Handy–Bessis bounds for the potential 0.5/r − 4r + r³ + r⁴ (three dimensions, ℓ = 0)

A particle in three dimensions has H = ½p² + V(r), with V = 0.5/r − 4r + r³ + r⁴ and ħ = m = 1. Its angular momentum is ℓ = 0. Bound the lowest level of this sector, E₀.

Bounds, including derived ones, are rounded outwards (lower ones down, upper ones up). Widths and widening factors come from the printed numbers.

The reduced radial function u obeys −0.5u″ + Uu = Eu, with U = V, and vanishes at the origin like r. The lowest state has no node, so μₜ = ∫rᵗ Gu dr, with G = r, are the moments of a positive measure. For a test function Gh, (H − E)Gh = GR with
  R = −0.5h″ − r⁻¹h′ + (r⁴ + r³ − 4r + 0.5r⁻¹ − E)h.
At E = E₀, ∫GRu dr = 0. Taking h = rᵗ gives
  μₜ₊₄ + μₜ₊₃ − 4μₜ₊₁ − Eμₜ + 0.5μₜ₋₁ − 0.5t(t + 1)μₜ₋₂ = 0
With μ₀ = 1, in terms of E, μ₁, μ₋₁, μ₂ and μ₃,
  μ₄ = E + 4μ₁ − 0.5μ₋₁ − μ₃
  μ₅ = −0.5 − E − 4μ₁ + Eμ₁ + 1.5μ₋₁ + 4μ₂ + μ₃
  μ₆ = 3.5 + E + 3.5μ₁ − Eμ₁ − 1.5μ₋₁ − 4μ₂ + Eμ₂ + 3μ₃
  μ₇ = −3.5 + 3E + 18.5μ₁ + Eμ₁ − 0.5μ₋₁ + 3.5μ₂ − Eμ₂ − 7μ₃ + Eμ₃

Their Hankel matrix must be positive, also when weighted by r⁻¹. For instance,
  μ₂μ₄ − μ₃² = Eμ₂ + 4μ₁μ₂ − μ₂μ₃ − 0.5μ₂μ₋₁ − μ₃² ≥ 0
  μ₃μ₅ − μ₄² = −E² − 8Eμ₁ − 0.5μ₃ + Eμ₃ + Eμ₋₁ − 16μ₁² + 4μ₁μ₃ + Eμ₁μ₃ + 4μ₁μ₋₁ + 4μ₂μ₃ + 0.5μ₃μ₋₁ − 0.25μ₋₁² ≥ 0
Where that fails, some h has R > 0, which the integral above forbids at E₀. At E = −0.7,
  h = r² − 4r + 4.1
  h′ = 2r − 4
  h″ = 2
  R = r⁶ − 3r⁵ + 0.1r⁴ + 0.1r³ + 16.7r² − 18.7r − 2.13 + 6.05r⁻¹
R is positive for r > 0, with minimum 0.12 at r ≈ 0.981. As h > 0 too, the local energy E + R/h exceeds E, and E₀ > −0.7 (Barta).
At E = 1.7,
  h = r⁴ − 6r³ + 12r² − 7.5r − 0.9
  h′ = 4r³ − 18r² + 24r − 7.5
  h″ = 12r² − 36r + 24
  R = r⁸ − 5r⁷ + 6r⁶ + 0.5r⁵ + 13.9r⁴ − 38.2r³ − 3.4r² + 58.35r − 38.22 + 7.05r⁻¹
R is positive for r > 0, with minimum 0.10 at r ≈ 1.57. Here h changes sign at r ≈ 1.82. Kept only where h < 0, so that hR < 0, the test function is a trial state of energy below E, so E₀ < 1.7.
The table has the best bounds found as more moments are used, each with an exactly checked h. Diagonalization guides the search for E. The interval's width is relative to the first excitation energy in this sector, E₁ − E₀ ≈ 5.24.

moments up to | matrix size | E₀ | width | seconds
r⁴ | 3 | ≥ −1.7 | — | 0.02
r⁶ | 4 | ≥ −0.6 | — | 0.03
r⁸ | 5 | [−0.1, 1.4] | 0.29 | 0.04
r¹⁰ | 6 | [0.47, 0.88] | 0.078 | 0.05
r¹² | 7 | [0.55, 0.644] | 0.018 | 0.06
r¹⁴ | 8 | [0.607, 0.630] | 0.0044 | 0.08
r¹⁶ | 9 | [0.6090, 0.6141] | 9.7×10⁻⁴ | 0.1
r²⁰ | 11 | [0.61285, 0.613080] | 4.4×10⁻⁵ | 0.1
r²⁴ | 13 | [0.613036, 0.6130450] | 1.7×10⁻⁶ | 0.2
r²⁸ | 15 | [0.61304325, 0.61304354] | 5.5×10⁻⁸ | 0.3

With moments up to r¹⁰: leaving out the matrix weighted by r⁻¹ widens the interval to [−0.1, 5.1], by a factor of 13. Any positive factor may multiply both the measure and the test function, which changes the recursion. With moments up to r¹⁰, and factors scaled to the diagonalized state's size:

factor | E₀ | width
exp(−0.7r) | [0.35, 0.76] | 0.078
exp(−2r) | [0.44, 0.83] | 0.074
exp(−4r) | [0.35, 0.86] | 0.097
exp(−0.4r²) | [0.47, 0.649] | 0.034
exp(−r²) | [0.601, 0.666] | 0.012
exp(−2r²) | [0.591, 0.658] | 0.013

With the factor exp(−r²),
  R = −0.5h″ + (2r − r⁻¹)h′ + (r⁴ + r³ − 2r² − 4r + 3 + 0.5r⁻¹ − E)h
  μₜ₊₄ + μₜ₊₃ − 2μₜ₊₂ − 4μₜ₊₁ + [(2t + 3) − E]μₜ + 0.5μₜ₋₁ − 0.5t(t + 1)μₜ₋₂ = 0
At E = 0.597,
  h = r⁶ − 3.5r⁵ + 3.2r⁴ − 2.3r³ + 3.27r² + 1.4r + 3.09
  h′ = 6r⁵ − 17.5r⁴ + 12.8r³ − 6.9r² + 6.54r + 1.4
  h″ = 30r⁴ − 70r³ + 38.4r² − 13.8r + 6.54
  R = r¹⁰ − 2.5r⁹ − 2.3r⁸ + 3.9r⁷ + 22.973r⁶ − 46.4405r⁵ + 17.6896r⁴ + 21.9831r³ − 23.99219r² + 9.2392r − 1.68473 + 0.145r⁻¹
R is positive for r > 0, with minimum 0.0056 at r ≈ 0.497. Also h > 0, so E₀ > 0.597.
At E = 0.7,
  h = r⁶ − 10r⁵ + 40r⁴ − 30r³ − 13.3r² − 18r − 31.1
  h′ = 6r⁵ − 50r⁴ + 160r³ − 90r² − 26.6r − 18
  h″ = 30r⁴ − 200r³ + 480r² − 180r − 26.6
  R = r¹⁰ − 9r⁹ + 28r⁸ + 26r⁷ − 69r⁶ − 253.8r⁵ + 483.5r⁴ − 20.9r³ − 364.59r² + 220.35r − 40.63 + 2.45r⁻¹
R is positive for r > 0, with minimum 0.027 at r ≈ 0.709. Here h changes sign at r ≈ 1.89, so E₀ < 0.7.

moments up to | E₀ with this factor | width | seconds
r⁴ | ≥ −0.6 | — | 0.02
r⁶ | [−0.1, 1.7] | 0.34 | 0.03
r⁸ | [0.39, 0.74] | 0.067 | 0.04
r¹⁰ | [0.601, 0.666] | 0.012 | 0.05
r¹² | [0.604, 0.6144] | 0.0020 | 0.06
r¹⁴ | [0.61278, 0.6144] | 3.1×10⁻⁴ | 0.08
r¹⁶ | [0.61288, 0.61311] | 4.4×10⁻⁵ | 0.1
r²⁰ | [0.6130417, 0.6130460] | 8.2×10⁻⁷ | 0.1
r²⁴ | [0.61304344, 0.61304354] | 1.9×10⁻⁸ | 0.2

Let E* be the lowest level for ℓ = 1. With test functions r² exp(−r²) h,
  R = −0.5h″ + (2r − 2r⁻¹)h′ + (r⁴ + r³ − 2r² − 4r + 5 + 0.5r⁻¹ − E)h
  μₜ₊₄ + μₜ₊₃ − 2μₜ₊₂ − 4μₜ₊₁ + [(2t + 5) − E]μₜ + 0.5μₜ₋₁ − 0.5t(t + 3)μₜ₋₂ = 0
  μ₄ = −5 + E + 4μ₁ − 0.5μ₋₁ + 2μ₂ − μ₃
  μ₅ = 4.5 − E − 11μ₁ + Eμ₁ + 2.5μ₋₁ + 2μ₂ + 3μ₃
  μ₆ = −9.5 + 3E + 18.5μ₁ − Eμ₁ − 3.5μ₋₁ − 7μ₂ + Eμ₂ − μ₃
At E = 2.15,
  h = r⁴ − 5r³ + 7r² − 2.83r + 2.77
  h′ = 4r³ − 15r² + 14r − 2.83
  h″ = 12r² − 30r + 14
  R = r⁸ − 4r⁷ + 10.17r⁵ + 16.79r⁴ − 63.32r³ + 37.23r² + 23.6945r − 28.5205 + 7.045r⁻¹
R is positive for r > 0, with minimum 0.024 at r ≈ 1.12. Also h > 0, so E* > 2.15.
At E = 2.6,
  h = r⁴ + 50r³ − 50r² − 45r − 70
  h′ = 4r³ + 150r² − 100r − 45
  h″ = 12r² + 300r − 100
  R = r⁸ + 51r⁷ − 2r⁶ − 199r⁵ − 204.6r⁴ + 640.5r³ + 11r² − 393r + 59.5 + 55r⁻¹
R is positive for r > 0, with minimum 8.6 at r ≈ 1.39. Here h changes sign at r ≈ 1.84, so E* < 2.6.
Moments up to r²⁴ put E* in [2.28540533, 2.28540541], and E* − E₀ in [1.67236179, 1.67236197].